Extinction rate of a population with infection and triplet annihilation

Each site of an infinite chain is empty (0) or holds a particle (1). Strings of adjacent sites change as follows:
1 → 0 at rate 1
10 → 11 and 01 → 11 at rate 0.5 each
111 → 000 at rate 0.75
Bound the gap α above the empty state: the supremum of the rates at which the mean particle number decays exponentially from every finite start.

Bounds are rounded outwards (lower ones down, upper ones up). The percentage width comes from the printed bounds.

Let [w] count the occurrences of a pattern w, with * for any site, and let a prime denote the expected rate of change. Empty sites can be eliminated, as in [10] = [1] − [11]. Then
[1]′ = −[11] − 2.25[111]
[11]′ = [1] − 3[11] + [1*1] − 2.5[111] − 1.5[1111]
[1*1]′ = [11] − 2[1*1] − 1.75[111] + [1**1] − 0.5[1*11] − 0.5[11*1] − 1.5[1111] − 0.75[1*111] − 0.75[111*1]
[111]′ = [11] + [1*1] − 5.75[111] + 0.5[1*11] + 0.5[11*1] − 2.5[1111] − 1.5[11111]

Lower bounds. These equations need not close. It is enough to find a combination F, at least a multiple of the particle number, with F′ ≤ −γF in every finite configuration; then α ≥ γ.
- F = [1] has F′ = −[11] − 2.25[111]. On the configurations 1, 11, 101, 111, 1001, 1011, 1101, 1111, −F′/F is 0, 0.50, 0, 1.42, 0, 0.33, 0.33, 1.88. In general −F′ = [11] + 2.25[111] ≥ 0, which does not show decay.
- F = 50[1] − 19[11] = 31[1] + 19[01] has F′ = −19[1] + 7[11] − 19[1*1] − 65[111] + 28.5[1111]. On the configurations 1, 11, 101, 111, 1001, 1011, 1101, 1111, −F′/F is 0.38, 0.38, 0.57, 1.13, 0.38, 0.53, 0.53, 1.36. In general −F′ − 0.38F = 0.22[11] + 19[101] + 55.5[111] + 28.5[0111] ≥ 0, so α ≥ 0.38.
- F = 30[1] − 14[11] − 7[1*1] + 3[111] = 12[1] + 11[01] + 7[001] + 4[011] has F′ = −14[1] + 8[11] + 3[1*1] − 37.5[111] − 7[1**1] + 5[1*11] + 5[11*1] + 24[1111] + 5.25[1*111] + 5.25[111*1] − 4.5[11111]. On the configurations 1, 11, 101, 111, 1001, 1011, 1101, 1111, −F′/F is 0.47, 0.43, 0.47, 1.04, 0.58, 0.48, 0.48, 1.06. In general −F′ − 0.43F = 0.11[1] + [101] + 2.23[111] + 0.99[0010] + 24.5[0111] + 7[1001] + 1.01[1011] + 5.25[00111] + 2[01101] + 6[01111] + 3.25[11100] ≥ 0, so α ≥ 0.43.

Upper bounds. Ending the process once its particles span more than 3 sites only speeds the decay. The shapes 1, 11, 101, 111 then have the generator G = [[−2,1,0,0], [2,−3,0,1], [2,0,−4,1], [0,2,1,−4.75]]. The vector f = (43, 54, 37, 36) has −Gf = (32, 40, 26, 26) ≤ 0.745f, so α ≤ 0.745. Widths 2, 4, 6, 9, 12 with f optimized give 1.00, 0.637, 0.579, 0.5652, 0.56374 (the last in 4 s).

An F with F′ ≥ −γF likewise gives α ≤ γ. Linear programs over the patterns up to each length, verified in integers, give:
length | α ≥ | α ≤ | seconds
1 | none | 3.25 | 0.2
2 | 0.381 | 1.20 | 0.2
3 | 0.453 | 0.885 | 0.2
4 | 0.550 | 0.662 | 0.2
5 | 0.5604 | 0.602 | 0.3
6 | 0.56295 | 0.580 | 0.6
8 | 0.56355 | 0.5667 | 12

So 0.56355 ≤ α ≤ 0.56374, a width of 0.034% of the upper bound. Of the lengths tried, 2 is the first to prove exponential extinction.